Ising model on the rectangular lattice, with J₁, J₂, J₃, J₅ and J₆

The infinite rectangular lattice consists of the integer points (x, y), with metric R² = x² + 2y². Each site has a spin σ = ±1, and H = Σ J σᵢσⱼ, counting each pair once, with couplings labelled by symmetry class.

class | R² | example | pairs per site
1 | 1 | (0,0) to (1,0) | 1
2 | 2 | (0,0) to (0,1) | 1
3 | 3 | (0,0) to (1,1) | 2
5 | 6 | (0,0) to (2,1) | 2
6 | 8 | (0,0) to (0,2) | 1

Bound the ground-state energy per site, E₀, for (J₁, J₂, J₃, J₅, J₆) = (10, 5, 3, 1, 1), (−10, 1, −2, 1, 1), (8, −3, 2, 4, −7), (−3, −1, 1, 1, 1) and (−5, −1, −2, 1, 1).

With spatial averages C = ⟨σᵢσⱼ⟩, the energy per site is E = J₁C₁ + J₂C₂ + 2J₃C₃ + 2J₅C₅ + J₆C₆. An inequality that holds in every state of a small cluster can be averaged over all the cluster's symmetry images. That makes it a linear constraint on these moments in any configuration, periodic or not. Below, a, b, c, … are the values on a cluster's sites, in order, and brackets give the classes of their pairs. Each step adds a constraint that the last optimum violates, and minimizes E again. The steps were picked from a wider search, with the final certificate known.

For (10, 5, 3, 1, 1), E = 10C₁ + 5C₂ + 6C₃ + 2C₅ + C₆. Term by term, E ≥ −24 at the moments (C₁, C₂, C₃, C₅, C₆) = (−1, −1, −1, −1, −1).
On the right triangle a (0,0), b (1,0), c (0,1) [ab in class 1; ac in 2; bc in 3], ⟨(a+b+c)²⟩ = 3 + 2C₁ + 2C₂ + 2C₃ ≥ 1, as the sum is odd, so L₁ = 1 + C₁ + C₂ + C₃ ≥ 0. It was −2 at the last optimum; now linear programming gives E ≥ −14 at (−1, 1, −1, −1, −1).
On the triangle a (0,0), b (2,1), c (0,2) [ab, bc in 5; ac in 6], (a+b+c)² ≥ 1 gives L₂ = 1 + 2C₅ + C₆ ≥ 0. It was −2; now E ≥ −12 at (−1, 1, −1, −1, 1).
On (0,0), (1,0), (2,1) [ab in 1; bc in 3; ac in 5], (a+b+c)² ≥ 1 gives L₃ = 1 + C₁ + C₃ + C₅ ≥ 0. It was −2; now E ≥ −11 at (−1, 0, 0, 0, −1).
The certificate is E + 11 = 5L₁ + (1/2)L₂ + L₃ + 4(1 + C₁) + (1/2)(1 + C₆), in which no term is negative. From above, a search of periodic cells suggests σ = −1 only where 2x + y ≡ 0, 1 mod 4 (4-site cell). Per cell 4 of 4, 2 of 4, 4 of 8, 4 of 8 and 4 of 4 pairs are antiparallel, which matches the optimum, so E₀ = −11.
Relative to the ordering energy (a uniformly random configuration’s energy minus this one’s), 11, the gap went 118%, 27%, 9.1%, 0, and dropping one constraint reopens it to 82% (L₁), 9.1% (L₂) or 9.1% (L₃). For general couplings the multipliers are J₂ on L₁, (J₂ − 2J₃ + 2J₅)/2 on L₂, 2J₃ − J₂ on L₃, J₁ − 2J₃ on (1 + C₁) and (2J₃ + 2J₆ − J₂ − 2J₅)/2 on (1 + C₆). Varying J₃ alone, the proof holds for 5/2 ≤ J₃ ≤ 7/2. Below 5/2 the structure is beaten by σ = −1 only where x + y ≡ 0 mod 2 (2-site cell), with moments (−1, −1, 1, −1, 1).

For (−10, 1, −2, 1, 1), E = −10C₁ + C₂ − 4C₃ + 2C₅ + C₆. With L₁ to L₃, E ≥ −16 at (1, −1, 1, −1, 1).
On the sites of L₃, (a−b+c)² ≥ 1 gives L₄ = 1 − C₁ − C₃ + C₅ ≥ 0. It was −2; now E ≥ −14 at (1, −1, 1, 1, −1).
On the sites of L₁, (a−b+c)² ≥ 1 gives L₅ = 1 − C₁ + C₂ − C₃ ≥ 0. It was −2; now E ≥ −12 at (1, 1, 1, 1, −1).
On the sites of L₂, (a−b+c)² ≥ 1 gives L₆ = 1 − 2C₅ + C₆ ≥ 0. It was −2; now E ≥ −11 at (1, 0, 0, 0, −1).
The certificate is E + 11 = 3L₄ + L₅ + (1/2)L₆ + 6(1 − C₁) + (1/2)(1 + C₆). Take σ = −1 only where y ≡ 0, 1 mod 4 (4-site cell). Per cell 0 of 4, 2 of 4, 4 of 8, 4 of 8 and 4 of 4 pairs are antiparallel, which matches the optimum, so E₀ = −11.
Relative to the ordering energy, 11, the gap went 45%, 27%, 9.1%, 0, and dropping one constraint reopens it to 27% (L₄), 9.1% (L₅) or 9.1% (L₆). The simpler choice of σ = +1 everywhere has moments (1, 1, 1, 1, 1), so the certificate's nonzero term is 1 + C₆ = 2, and it lies (1/2)·2 = 1 above the lower bound.

For (8, −3, 2, 4, −7), E = 8C₁ − 3C₂ + 4C₃ + 8C₅ − 7C₆. With L₁ to L₆, E ≥ −22 at (−1, 1, 1, −1, 1).
On the sites of L₁, (a+b−c)² ≥ 1 gives L₇ = 1 + C₁ − C₂ − C₃ ≥ 0. It was −2; now E ≥ −18 at (0, 1, 0, −1, 1).
The certificate is E + 18 = 6L₃ + 2L₇ + (1 − C₂) + 2(1 + C₅) + 7(1 − C₆). Take σ = −1 only where x ≡ 0, 1 mod 4 (4-site cell). Per cell 2 of 4, 0 of 4, 4 of 8, 8 of 8 and 0 of 4 pairs are antiparallel, which matches the optimum, so E₀ = −18.
Relative to the ordering energy, 18, the gap went 22%, 0, and dropping one constraint reopens it to 67% (L₃) or 22% (L₇). For general couplings the multipliers are (J₁ + 2J₃)/2 on L₃, (J₁ − 2J₃)/2 on L₇, (2J₃ − J₁ − 2J₂)/2 on (1 − C₂), (4J₅ − J₁ − 2J₃)/2 on (1 + C₅) and −J₆ on (1 − C₆). Varying J₆ alone, the proof holds for J₆ ≤ 0.

For (−3, −1, 1, 1, 1), E = −3C₁ − C₂ + 2C₃ + 2C₅ + C₆. With L₁ to L₇, E ≥ −7 at (1, 1, −1, −1, 1).
On the sites of L₁, (b+c−a)² ≥ 1 gives L₈ = 1 − C₁ − C₂ + C₃ ≥ 0. It was −2; now E ≥ −5 at (1, −1, −1, −1, 1).
The certificate is E + 5 = L₂ + L₈ + 2(1 − C₁) + (1 + C₃). Take σ = −1 only where y ≡ 0 mod 2 (2-site cell). Per cell 0 of 2, 2 of 2, 4 of 4, 4 of 4 and 0 of 2 pairs are antiparallel, which matches the optimum, so E₀ = −5.
Relative to the ordering energy, 5, the gap went 40%, 0, and dropping one constraint reopens it to 40% (L₂) or 40% (L₈). The simpler choice of σ = +1 everywhere has moments (1, 1, 1, 1, 1), so the certificate's nonzero terms are L₂ = 4 and 1 + C₃ = 2, and it lies 4 + 2 = 6 above the lower bound.

For (−5, −1, −2, 1, 1), E = −5C₁ − C₂ − 4C₃ + 2C₅ + C₆. With L₁ to L₈, E ≥ −7 at (1, 1, 1, 1, 1).
The certificate is E + 7 = 4L₄ + L₆ + (1 − C₁) + (1 − C₂). Take σ = +1 everywhere. Per cell 0 of 1, 0 of 1, 0 of 2, 0 of 2 and 0 of 1 pairs are antiparallel, which matches the optimum, so E₀ = −7.
Relative to the ordering energy, 7, dropping one constraint reopens the gap to 57% (L₄) or 29% (L₆). For general couplings the multipliers are 2J₅ + 2J₆ on L₄, J₆ on L₆, −J₁ − 2J₅ − 2J₆ on (1 − C₁), −J₂ on (1 − C₂) and −2J₃ − 2J₅ − 2J₆ on (1 − C₃). Varying J₂ alone, the proof holds for J₂ ≤ 0. Above 0 the structure is beaten by σ = −1 only where y ≡ 0, 1 mod 4 (4-site cell), with moments (1, 0, 0, 0, −1).

The searches whose results were kept took 0.01 s, with candidate clusters and inequalities already listed.